The magnetization curve of the spin-(2, ½) XXZ ladder with unequal legs, and with single-ion anisotropy

Each cell n ∈ ℤ has spins aₙ and bₙ of lengths 2 and ½ (ħ = 1), and

H = H₀ − h Sᶻ_total, with H₀ = Σₙ [aˣₙaˣₙ₊₁ + aʸₙaʸₙ₊₁ + 3 aᶻₙaᶻₙ₊₁ + 0.5 (bˣₙbˣₙ₊₁ + bʸₙbʸₙ₊₁) + 1.5 bᶻₙbᶻₙ₊₁ − 0.5 [aˣₙbˣₙ + aʸₙbʸₙ + (aᶻₙ)²] − 1.5 aᶻₙbᶻₙ].

Bound M, the ground state's Sᶻ per cell, for h ≥ 0.

Bounds on energies, M and h are rounded outwards (lower ones down, upper ones up). Widths come from the printed bounds.

Let e(h) be the ground-state energy per cell. At h = 10.5, the translates of

K = aˣ₁aˣ₂ + aʸ₁aʸ₂ + 3 aᶻ₁aᶻ₂ + 0.5 (bˣ₁bˣ₂ + bʸ₁bʸ₂) + 1.5 bᶻ₁bᶻ₂ − 0.25 (aˣ₁bˣ₁ + aʸ₁bʸ₁) − 0.25 (aˣ₂bˣ₂ + aʸ₂bʸ₂) − 0.75 aᶻ₁bᶻ₁ − 0.75 aᶻ₂bᶻ₂ − 0.25 (aᶻ₁)² − 0.25 (aᶻ₂)² − 5.25 aᶻ₁ − 5.25 aᶻ₂ − 5.25 bᶻ₁ − 5.25 bᶻ₂

add up to H. The lowest sectors of K begin at −19.304 for total Sᶻ = 1 (16 states), −18.935 for 2 (12), −19.274 for 3 (8) and −19.008 for 4 (4). So e(10.5) ≥ −19.304.

Below, L ≤ e comes in the same way from clusters of up to six spins, with the best added operator that cancels between translates. These are separate certificates, which are not printed, and L(10.5) = −19.0591 improves on the bound from K. A matrix-product state with ⟨H₀⟩ ≤ ε and magnetization m (both rounded safely) gives e ≤ U = ε − hm, rounded up. Reversing all spins shows that M ≥ 0 for h > 0. A ground state at h is a trial state at h′, so (h′ − h)M ≤ U(h) − L(h′), and the best h′ on each side gives the last column. A cluster certificate proves M = 2.5 for h > 13.767.

h | ε | m | U | L | proved M
0 | −16.0424 | 0 | −16.0424 | −16.0437 | within ±0.00044
1.5 | −16.0424 | 0 | −16.0424 | −16.0437 | 0 to 0.00087
3 | −16.0424 | 0 | −16.0424 | −16.0437 | 0 to 0.012
4.5 | −13.8075 | 0.5 | −16.0575 | −16.0599 | 0.009 to 0.51
6 | −13.8075 | 0.5 | −16.8075 | −16.8092 | 0.4984 to 0.5004
7.5 | −13.8075 | 0.5 | −17.5575 | −17.5592 | 0.4992 to 0.5006
9 | −13.8075 | 0.5 | −18.3075 | −18.3091 | 0.4994 to 0.5011
10.5 | −13.8075 | 0.5 | −19.0575 | −19.0591 | 0.49 to 1.78
12 | 3.7486 | 2.1069 | −21.5342 | −21.714 | 1.65 to 2.29
13.5 | 7.2302 | 2.3797 | −24.8957 | −24.964 | 2.12 to 2.49
15 | 8.875 | 2.5 | −28.625 | −28.625 | 2.5

The trial energy −16.0424 exceeds L(3) by at most 0.0013, so M ≤ 0.0013/(3 − h) below 3. For 0 < h ≤ 2.25, this keeps M within 0 to 0.0018. The trial state at h = 0 has, averaged over n, ⟨aˣₙaˣₙ₊₁ + aʸₙaʸₙ₊₁⟩ = −0.322, ⟨aᶻₙaᶻₙ₊₁⟩ = −3.955, ⟨bˣₙbˣₙ₊₁ + bʸₙbʸₙ₊₁⟩ = −0.034, ⟨bᶻₙbᶻₙ₊₁⟩ = −0.249, ⟨aˣₙbˣₙ + aʸₙbʸₙ⟩ = 0.001, ⟨aᶻₙbᶻₙ⟩ = 0.989 and ⟨(aᶻₙ)²⟩ = 3.962.

The trial energy −13.8075 − 0.5h exceeds L(4.5) by at most 0.0024 and L(10.5) by at most 0.0016, so 0.5 − 0.0024/(h − 4.5) ≤ M ≤ 0.5 + 0.0016/(10.5 − h) in between. For 6 ≤ h ≤ 9, this keeps M within 0.4984 to 0.5011, where 1/2 is 1/5 of saturation. The trial state at h = 4.5 has, averaged over n, ⟨aᶻₙ⟩ = 0.001, ⟨bᶻₙ⟩ = 0.499, ⟨aˣₙaˣₙ₊₁ + aʸₙaʸₙ₊₁⟩ = −0.344, ⟨aᶻₙaᶻₙ₊₁⟩ = −3.943, ⟨bˣₙbˣₙ₊₁ + bʸₙbʸₙ₊₁⟩ = −0.0002, ⟨bᶻₙbᶻₙ₊₁⟩ = 0.249, ⟨aˣₙbˣₙ + aʸₙbʸₙ⟩ = 0.054, ⟨aᶻₙbᶻₙ⟩ = 0.002 and ⟨(aᶻₙ)²⟩ = 3.952.

At h = 7.5, the rows 4.5 and 10.5 give (−16.0599 + 17.5575)/3 ≤ M ≤ (−17.5575 + 19.0591)/3. That interval depends on the cluster (a run of sites in the order a₁, b₁, a₂, …) as follows.

best of up to three clusters of each length, by the sum of both L | L(4.5) | L(10.5) | M(7.5) | width, as a part of saturation | time
a₁…b₂ | −16.304 | −19.304 | 0.41 to 0.59 | 7.2% | 0.2 s
a₁…a₃ | −16.0604 | −19.0594 | 0.4990 to 0.5007 | 0.068% | 1 s
first table (up to 6 spins) | −16.0599 | −19.0591 | 0.4992 to 0.5006 | 0.056% | 4 s

The rounded table can't prove an exactly flat plateau, but it limits how wide one can be. A state of magnetization M has ⟨H₀⟩ ≥ L + hM for every row of the first table. To be a ground state it must lie at or below every trial energy, which is possible only between the fields listed here for chosen values of M.

M | ⟨H₀⟩ ≥ | lowest h | highest h
0 | −16.0437 | 0 | (−13.8075 + 16.0437)/0.5 ≤ 4.48
1/2 | −13.8091 | (−13.8091 + 16.0424)/0.5 ≥ 4.46 | (3.7486 + 13.8091)/(2.1069 − 0.5) ≤ 10.93
3/2 | −3.3091 | (−3.3091 + 13.8075)/(1.5 − 0.5) ≥ 10.49 | (3.7486 + 3.3091)/(2.1069 − 1.5) ≤ 11.63